Weighted cluster bounds for the periodic Anderson model on the tetragonal lattice of chains at n = 1

Spin-½ electrons move on an infinite three-dimensional lattice. Each site i also has a second orbital, labelled i′. The bond vectors, in the lattice basis, are of two types:
  α (chains): (1,0,0), with t = 1
  β (between chains): (0,1,0), (0,0,1), with t = 0.5
Each site has six bonds.

  H = −Σ_bonds t T_ij + Σ_sites [U₂ d_i′ + ε′ n_i′ − v T_ii′],

with T_ij = Σ_σ (c†_iσ c_jσ + h.c.), n_i = n_i↑ + n_i↓ and d_i = n_i↑ n_i↓. Here U₂ = 2, ε′ = −1 and v = 2. There is n = 1 electron per site, and e is the ground-state energy per site. How well do clusters of 2 to 4 sites, and stars, bound e from below?

Bounds are rounded outwards (lower ones down, upper ones up), and levels are rounded down unless marked “about”. Unless stated otherwise, gaps and percentages come from the printed numbers.

Single bonds. Sharing each site's terms equally among its bonds writes H − μ Σ (n_i + n_i′), with μ = −2, as a sum of two-site operators h.
  α, 1 per cell: h = −T_12 − (1/3)(T_11′ + T_22′) + (1/3)(d_1′ + d_2′) + (1/6)(n_1′ + n_2′) + (1/3)(n_1 + n_2). With N = 0 to 8 electrons the lowest levels are 0, −0.25 − (1/12)√41 ≥ −0.7836, −1.5655, −1.4742, −1.2817, −0.8075, −0.2322, 1.75 − (1/12)√41 ≥ 1.2164 and 8/3.
  β, 2 per cell: h = −0.5 T_12 − (1/3)(T_11′ + T_22′) + (1/3)(d_1′ + d_2′) + (1/6)(n_1′ + n_2′) + (1/3)(n_1 + n_2). The levels are 0, −(1/6)√5 ≥ −0.3727, −0.7358, −0.6783, −0.5195, −0.0117, 0.5975, 2 − (1/6)√5 ≥ 1.6273 and 8/3.
A cell has ⟨Σ (n_i + n_i′)⟩ = 1, so e ≥ −1.5655 + 2 × (−0.7358) − 2 = −5.0371.

Stars. Give each site its own terms, with μ = −2.2, and half of each of its bonds. Its neighbours then enter through a single orbital 2, with hopping ½√(Σt²).
  Σt² = 2 × 1² + 4 × 0.5², so h = −√0.75 T_12 − 2 T_11′ + 2 d_1′ + 1.2 n_1′ + 2.2 n_1, with lowest levels 0, −0.7806, −1.4493, −1.0314, −0.3089, 3.9781 and 8.8 for N = 0 to 6.
So e ≥ −1.4493 − 2.2 = −3.6493.

Upper bounds come from trial states. Uncorrelated sites, filled at random so as to minimize just the on-site terms, have energy about −2.5616. A Hartree–Fock state with no appreciable local spins and about equal densities on all sites gives e ≤ −3.1951. Separate rods holding 1/2 of the bonds, in matrix-product states of bond dimension 50, give e ≤ −3.0957. A gap is the distance from a lower bound to −3.1951, relative to the energy −2.5616 + 3.1951 = 0.6335 gained over the uncorrelated sites.

Anderson's clusters. Averaging a ground state over the lattice's symmetries keeps its energy and gives equivalent terms equal means. So if a cluster operator h has the same total coefficient, for each type of term, as one cell of H − μ Σ (n_i + n_i′), then e − μ = ⟨h⟩, which is at least the lowest level λ of h over all sectors of particle number and Sᶻ. Each bound has its own best μ, and a cluster's means refer to a mixture of the lowest states of h with the right density. The table gives the lower bound on e when each total is shared equally, and when the shares are optimized. Sites are named by position, so 100 is the site at (1,0,0).
row | sites | shape | bonds | largest sector | equal weights | optimized | gap | seconds
(a) | 000 001 100 | path | 1α 1β | 400 | −4.2970 | −4.2029 | 159% | 0.3
(b) | 000 001 100 101 | 4-ring | 2α 2β | 4900 | −3.7550 | −3.7550 | 88% | 2
(c) | 010 100 110 210 | star | 2α 1β | 4900 | −4.1398 | −3.9349 | 117% | 8
No row reaches the star bound.

Number the sites as listed, from 1. Row (a) has bonds α 13, β 12. In its certificate, at μ = −2.39, h is the sum over rows of the coefficient times the average of the operators.
operators | equal share | mean at equal shares (uncertified) | optimized coefficient, rounded
T_ii′, total −2:
  T_11′ | 1/3 | 0.77 | −0.58
  T_22′ | 1/3 | 0.85 | −0.71
  T_33′ | 1/3 | 0.85 | −0.71
d_i′, total 2:
  d_1′ | 1/3 | 0.01 | 1.34
  d_2′ | 1/3 | 0.01 | 0.33
  d_3′ | 1/3 | 0.01 | 0.33
n_i′, total 1.39:
  n_1′ | 1/3 | 0.18 | −0.09
  n_2′ | 1/3 | 0.39 | 0.74
  n_3′ | 1/3 | 0.39 | 0.74
n_i, total 2.39:
  n_1 | 1/3 | 0.83 | 1.05
  n_2 | 1/3 | 0.60 | 0.67
  n_3 | 1/3 | 0.60 | 0.67
The terms that leave no choice add −T_13 − T_12.
With 0, 1, 2, … electrons the lowest levels are about 0.00, −0.92, −1.813, −1.813, −1.810, −1.770, −1.14, −0.04, 1.27, 2.82, 4.42, 6.98, 9.56. The proved minimum gives e ≥ −1.8131 − 2.39 = −4.2031. A separate certificate, not shown, has less rounded coefficients, and its own minimum over all particle numbers gives −4.2029. Equal weights let ⟨n_1⟩ exceed ⟨n_3⟩ by 0.23, and the optimum brings both to about 0.69.

Reweighting (a) gains 0.0941, or 8.5% of its gap at equal weights. By the unrounded bounds of separate runs, reweighting only n_i′ with n_i gives 91% of that gain, only T_ii′ gives 2% and only d_i′ gives 1%. Reweighting all but n_i′ with n_i gives 2%, all but T_ii′ gives 96% and all but d_i′ gives 98%.

The gap 1.0078 of (a) splits among the terms of H by the difference of their uncertified means:
term | coefficient per site | mean in the bound | in the best trial state | part of the gap
T_ii′ | −2 | 0.8537 | 0.9576 | −0.208
T_ij on α bonds | −1 | 1.1032 | 0.6866 | 0.417
T_ij on β bonds | −1 | 1.1032 | 0.2706 | 0.833
d_i′ | 2 | 0.0084 | 0.0409 | 0.065
n_i′ | −1 | 0.3061 | 0.4046 | −0.099

Result: −3.6493 ≤ e ≤ −3.1951, a gap of 72%. The lower bound comes from the stars, as worked above.